A particle in a polyiamond of 39 triangles

·· ·· ▲A ·· ▲B ▼C ▲D ▼E ▲F ··
·· ▲G ▼H ▲I ▼J ▲K ▼L ▲M ▼N ··
▲O ▼P ▲Q ▼R ▲S ▼T ▲U ▼V ▲W ▼X
▼Y ▲Z ▼a ▲b ▼c ▲d ▼e ▲f ▼g ··
·· ▼h ·· ▼i ·· ▼j ▲k ▼l ▲m ··

These equilateral triangles of side 1 are joined along their common edges. Bound the lowest eigenvalue λ₁ of the continuum −∇² with hard walls. How much must be known about the higher levels?

Bounds are rounded outwards (lower ones down, upper ones up), and the tabulated levels μ are rounded down and Ritz values up. Gaps come from the printed bounds.

The area is 39√3/4, so Faber–Krahn gives λ₁ ≥ 1.075. Along the three lattice directions, chord lengths ℓ are at most (5, 5, 5) in R, S, T and c; (5, 5, 4) in I, J, K, U, d and e; (5, 4, 4) in L and V. Each chord costs at least π²/ℓ², |∇ψ|² is 2/3 of the three squared derivatives' sum, and no triangle, listed or not, has a smaller Σ1/ℓ² than the first, so λ₁ ≥ (2π²/3)(1/25 + 1/25 + 1/25) ≥ 0.7895.

Crouzeix–Raviart functions are linear on each triangle and match only at edge midpoints. Their lowest level μ obeys μu = 16u − 4s, where s sums u over the other edges of an edge's two triangles. By Collatz–Wielandt, the largest s/u for any positive u on the 48 inner edges bounds μ from below:

edge | u | s | s/u ≤
AH | 22 | 28 + 53 = 81 | 3.682
BC | 19 | 44 + 25 = 69 | 3.632
BJ | 44 | 19 + 68 + 75 = 162 | 3.682
CD | 25 | 19 + 23 + 49 = 91 | 3.640
DE | 23 | 25 + 49 + 10 = 84 | 3.653
DL | 49 | 25 + 23 + 74 + 59 = 181 | 3.694
EF | 10 | 23 + 13 = 36 | 3.600
FN | 13 | 10 + 36 = 46 | 3.539
GH | 28 | 22 + 28 + 53 = 103 | 3.679
GP | 28 | 28 + 25 + 51 = 104 | 3.715
HI | 53 | 22 + 28 + 68 + 78 = 196 | 3.699
IJ | 68 | 44 + 53 + 78 + 75 = 250 | 3.677
IR | 78 | 53 + 68 + 76 + 92 = 289 | 3.706
JK | 75 | 44 + 68 + 74 + 92 = 278 | 3.707
KL | 74 | 49 + 75 + 92 + 59 = 275 | 3.717
KT | 92 | 75 + 74 + 99 + 94 = 342 | 3.718
LM | 59 | 49 + 74 + 36 + 60 = 219 | 3.712
MN | 36 | 13 + 59 + 60 = 132 | 3.667
MV | 60 | 59 + 36 + 77 + 51 = 223 | 3.717
OP | 25 | 28 + 12 + 51 = 91 | 3.640
OY | 12 | 25 + 19 = 44 | 3.667
PQ | 51 | 28 + 25 + 76 + 60 = 189 | 3.706
QR | 76 | 78 + 51 + 60 + 92 = 281 | 3.698
Qa | 60 | 51 + 76 + 41 + 55 = 223 | 3.717
RS | 92 | 78 + 76 + 99 + 89 = 342 | 3.718
ST | 99 | 92 + 92 + 89 + 94 = 367 | 3.708
Sc | 89 | 92 + 99 + 67 + 72 = 330 | 3.708
TU | 94 | 92 + 99 + 77 + 80 = 348 | 3.703
UV | 77 | 60 + 94 + 80 + 51 = 285 | 3.702
Ue | 80 | 94 + 77 + 68 + 58 = 297 | 3.713
VW | 51 | 60 + 77 + 22 + 29 = 188 | 3.687
WX | 22 | 51 + 29 = 80 | 3.637
Wg | 29 | 51 + 22 + 33 = 106 | 3.656
YZ | 19 | 12 + 41 + 17 = 70 | 3.685
Za | 41 | 60 + 19 + 17 + 55 = 151 | 3.683
Zh | 17 | 19 + 41 = 60 | 3.530
ab | 55 | 60 + 41 + 67 + 33 = 201 | 3.655
bc | 67 | 89 + 55 + 33 + 72 = 249 | 3.717
bi | 33 | 55 + 67 = 122 | 3.697
cd | 72 | 89 + 67 + 68 + 42 = 266 | 3.695
de | 68 | 80 + 72 + 42 + 58 = 252 | 3.706
dj | 42 | 72 + 68 + 16 = 156 | 3.715
ef | 58 | 80 + 68 + 33 + 33 = 214 | 3.690
fg | 33 | 29 + 58 + 33 = 120 | 3.637
fl | 33 | 58 + 33 + 17 + 14 = 122 | 3.697
jk | 16 | 42 + 17 = 59 | 3.688
kl | 17 | 33 + 16 + 14 = 63 | 3.706
lm | 14 | 33 + 17 = 50 | 3.572

So μ ≥ 16 − 4×171/46 = 26/23, from KT and RS. Liu's bound 1/λ₁ ≤ 1/μ + (0.1893h)² allows for what such functions miss on triangles of side h. With h = 1 it gives λ₁ ≥ 1.086. From above, take a continuous piecewise linear ψ with these values on the lattice with h = 1/2, where dots lie on the wall:

             ·       ·   ·   ·   ·   ·
           ·   ·   ·   4   5   4   3   ·
         ·   2   ·   7  10  10   7   3   ·
       ·   5   8  11  14  15  12   6   ·
     ·   5  10  14  17  18  16  10   ·   ·   ·
   ·   4   9  13  17  19  18  14   8   2   ·
 ·   2   6  10  13  16  17  15  11   5   ·
   ·   3   5   8   9  11  12  10   6   ·
     ·   1   ·   3   ·   6   7   5   ·
       ·   ·   ·   ·   ·   3   3   2   ·
         ·       ·       ·   ·   ·   ·   ·

With Σψ² = 5929 and Σψψ′ = 16152 over neighbouring pairs, λ₁ ≤ 32(17787 − 16152)/(17787 + 16152) ≤ 1.542. On finer meshes, the same two methods give:

h | edges | μ | lower | upper | gap/upper | time
1/2 | 213 | 1.3174 | 1.302 | 1.531 | 15% | 20 ms
1/4 | 894 | 1.3703 | 1.366 | 1.455 | 6.1% | 30 ms
1/8 | 3660 | 1.3927 | 1.391 | 1.428 | 2.6% | 80 ms
1/16 | 14808 | 1.402 | 1.401 | 1.417 | 1.1% | 1.1 s (also bounding λ₂ to λ₅)

The finest mesh also proves λ₂ ≥ ρ = 2.93. For a normalized trial state u of energy Λ < ρ and a field σ with div σ = −Λu, let η² = ∫|σ − ∇u|². Lehmann–Goerisch gives 1/λ₁ ≤ 1/Λ + ρη²/(Λ²(ρ − Λ)).

degree | triangles | η² | lower | upper Λ | gap/upper | time
2 | 156 | 0.029 | 1.375 | 1.430 | 3.8% | 20 ms
4 | 156 | 0.0075 | 1.399 | 1.414 | 1.1% | 30 ms
2 | 272, graded | 0.0037 | 1.4054 | 1.4126 | 0.51% | 20 ms
4 | 388, graded | 3.5×10⁻⁵ | 1.409302 | 1.409370 | 0.0048% | 80 ms

Keep degree 4 without grading, whose lowest Ritz values are 1.4140, 2.948, 3.583 and 5.368. With n states, ρ must bound level n + 1 and exceed the n-th of these.

n | source of ρ | ρ | λ₁ ≥ | gap/1.4140
1 | two equal discs (Krahn–Szegő) | 2.15 | 1.392 | 1.6%
1 | h = 1/2 | 2.72 | 1.398 | 1.1%
1 | h = 1/4 | 2.86 | 1.399 | 1.1%
1 | h = 1/16 | 2.93 | 1.399 | 1.1%
2 | h = 1/16 | 3.56 | 1.401 | 0.92%
4 | h = 1/16 | 6.00 | 1.4041 | 0.70%